Kerr modes with pair hopping on an infinite stub chain

The a are boson annihilation operators, with no limit on the numbers n = a†a. H is the sum of h over all shifts of the site numbers by multiples of 3. Enclose the ground-state energy per cell, e₀, for
  (a) h = 4a₁†a₁ + 2a₂†a₂ + 2a₃†a₃ + 5a₁†²a₁² + 4a₂†²a₂² + 6a₃†²a₃² − (8a₁ + 12a₂ + 12a₃ + a₂†²a₁² + a₃†²a₁² + a₄†²a₃² + h.c.)
  (b) h = −8a₁†a₁ − 8a₂†a₂ − 8a₃†a₃ + 4a₁†²a₁² + 4a₂†²a₂² + 4a₃†²a₃² − (4a₁ + 4a₂ + 4a₃ + a₂†²a₁² + a₃†²a₁² + a₄†²a₃² + h.c.)
  (c) h = 6a₁†a₁ + 2a₂†a₂ + 6a₃†a₃ + 6a₁†²a₁² + 6a₂†²a₂² + 4a₃†²a₃² − (4a₁ + 2a₂ + 4a₃ + a₂†²a₁² + a₃†²a₁² + a₄†²a₃² + h.c.)
  (d) h = −4a₁†a₁ + 4a₁†²a₁² + 4a₂†²a₂² + 4a₃†²a₃² − (4a₁ + 4a₂ + 6a₃ + a₂†²a₁² + a₃†²a₁² + a₄†²a₃² + h.c.)

Bounds are rounded outwards (lower ones down, upper ones up). Percentages come from the rounded numbers as printed.

(a) With |A|² = A†A, put each term that changes the n's into a square:
  (1/12)|4a₁² − 3a₂²|² = (4/3)a₁†²a₁² + (3/4)a₂†²a₂² − (a₂†²a₁² + h.c.)
  (1/12)|3a₁² − 4a₃²|² = (3/4)a₁†²a₁² + (4/3)a₃†²a₃² − (a₃†²a₁² + h.c.)
  |a₃² − a₄²|² = a₃†²a₃² + a₄†²a₄² − (a₄†²a₃² + h.c.)
  8|−1 + a₁|² = 8 + 8a₁†a₁ − (8a₁ + h.c.)
  |−4 + 3a₂|² = 16 + 9a₂†a₂ − (12a₂ + h.c.)
  (3/5)|−5 + 4a₃|² = 15 + (48/5)a₃†a₃ − (12a₃ + h.c.)
Since a†²a² = n(n − 1), what is left, up to shifts, is −39 and a function of each whole number n:
  (23/12)n₁(n₁ − 1) − 4n₁ ≥ −25/6, at n₁ = 2
  (13/4)n₂(n₂ − 1) − 7n₂ ≥ −15/2, at n₂ = 2
  (11/3)n₃(n₃ − 1) − (38/5)n₃ ≥ −118/15, at n₃ = 2
The squares are nonnegative, so adding all this gives e₀ ≥ −878/15 ≥ −58.5334.

For an upper bound, take coherent states with α = (1, 1.2, 1) in every cell, which replace each a and a† by its α. Then ⟨h⟩ = 4 + 2·1.44 + 2 + 5 + 4·2.0736 + 6 − 16 − 24·1.2 − 24 − 2·1.44 − 2 − 2 = −47.5056.

Hence −58.5334 ≤ e₀ ≤ −47.5056, a gap of 23% of the trial energy's depth below the vacuum (at 0).

(b) Take
  (1/6)|2a₁² − 3a₂²|² = (2/3)a₁†²a₁² + (3/2)a₂†²a₂² − (a₂†²a₁² + h.c.)
  |a₁² − a₃²|² = a₁†²a₁² + a₃†²a₃² − (a₃†²a₁² + h.c.)
  (1/12)|4a₃² − 3a₄²|² = (4/3)a₃†²a₃² + (3/4)a₄†²a₄² − (a₄†²a₃² + h.c.)
  2|−2 + a₁|² = 8 + 2a₁†a₁ − (4a₁ + h.c.)
  2|−2 + a₂|² = 8 + 2a₂†a₂ − (4a₂ + h.c.)
  2|−2 + a₃|² = 8 + 2a₃†a₃ − (4a₃ + h.c.)
What is left, up to shifts, is −24 and
  (19/12)n₁(n₁ − 1) − 10n₁ ≥ −21, at n₁ = 4
  (5/2)n₂(n₂ − 1) − 10n₂ ≥ −15, at n₂ = 2
  (5/3)n₃(n₃ − 1) − 10n₃ ≥ −20, at n₃ = 3
So e₀ ≥ −80.

For an upper bound, take coherent states with α = (1.6, 1.4, 1.6) in every cell. Then ⟨h⟩ = −8·2.56 − 8·1.96 − 8·2.56 + 4·6.5536 + 4·3.8416 + 4·6.5536 − 8·1.6 − 8·1.4 − 8·1.6 − 2·5.0176 − 2·6.5536 − 2·6.5536 = −61.8944.

Hence −80 ≤ e₀ ≤ −61.8944, a gap of 29% of the trial energy's depth below the vacuum (at 0).

(c) Take
  |a₁² − a₂²|² = a₁†²a₁² + a₂†²a₂² − (a₂†²a₁² + h.c.)
  |a₁² − a₃²|² = a₁†²a₁² + a₃†²a₃² − (a₃†²a₁² + h.c.)
  |a₃² − a₄²|² = a₃†²a₃² + a₄†²a₄² − (a₄†²a₃² + h.c.)
  (2/3)|−2 + 3a₁|² = 8/3 + 6a₁†a₁ − (4a₁ + h.c.)
  2|−1 + a₂|² = 2 + 2a₂†a₂ − (2a₂ + h.c.)
  (2/3)|−2 + 3a₃|² = 8/3 + 6a₃†a₃ − (4a₃ + h.c.)
What is left, up to shifts, is −22/3 and
  3n₁(n₁ − 1) ≥ 0, at n₁ = 0
  5n₂(n₂ − 1) ≥ 0, at n₂ = 0
  2n₃(n₃ − 1) ≥ 0, at n₃ = 0
So e₀ ≥ −22/3 ≥ −7.3334.

For an upper bound, take coherent states with α = (0.5, 0.5, 0.5) in every cell. Then ⟨h⟩ = 6·0.25 + 2·0.25 + 6·0.25 + 6·0.0625 + 6·0.0625 + 4·0.0625 − 8·0.5 − 4·0.5 − 8·0.5 − 2·0.0625 − 2·0.0625 − 2·0.0625 = −5.875.

Hence −7.3334 ≤ e₀ ≤ −5.875, a gap of 25% of the trial energy's depth below the vacuum (at 0).

(d) Take
  (1/2)|a₁² − 2a₂²|² = (1/2)a₁†²a₁² + 2a₂†²a₂² − (a₂†²a₁² + h.c.)
  (1/20)|4a₁² − 5a₃²|² = (4/5)a₁†²a₁² + (5/4)a₃†²a₃² − (a₃†²a₁² + h.c.)
  |a₃² − a₄²|² = a₃†²a₃² + a₄†²a₄² − (a₄†²a₃² + h.c.)
  (2/3)|−3 + 2a₁|² = 6 + (8/3)a₁†a₁ − (4a₁ + h.c.)
  4|−1 + a₂|² = 4 + 4a₂†a₂ − (4a₂ + h.c.)
  |−3 + 2a₃|² = 9 + 4a₃†a₃ − (6a₃ + h.c.)
What is left, up to shifts, is −19 and
  (17/10)n₁(n₁ − 1) − (20/3)n₁ ≥ −149/15, at n₁ = 2
  2n₂(n₂ − 1) − 4n₂ ≥ −4, at n₂ = 1
  (7/4)n₃(n₃ − 1) − 4n₃ ≥ −9/2, at n₃ = 2
So e₀ ≥ −1123/30 ≥ −37.4334.

For an upper bound, take coherent states with α = (1.4, 1, 1.2) in every cell. Then ⟨h⟩ = −4·1.96 + 4·3.8416 + 4 + 4·2.0736 − 8·1.4 − 8 − 12·1.2 − 2·1.96 − 2·2.8224 − 2·2.8224 = −28.9888.

Hence −37.4334 ≤ e₀ ≤ −28.9888, a gap of 29% of the trial energy's depth below the vacuum (at 0).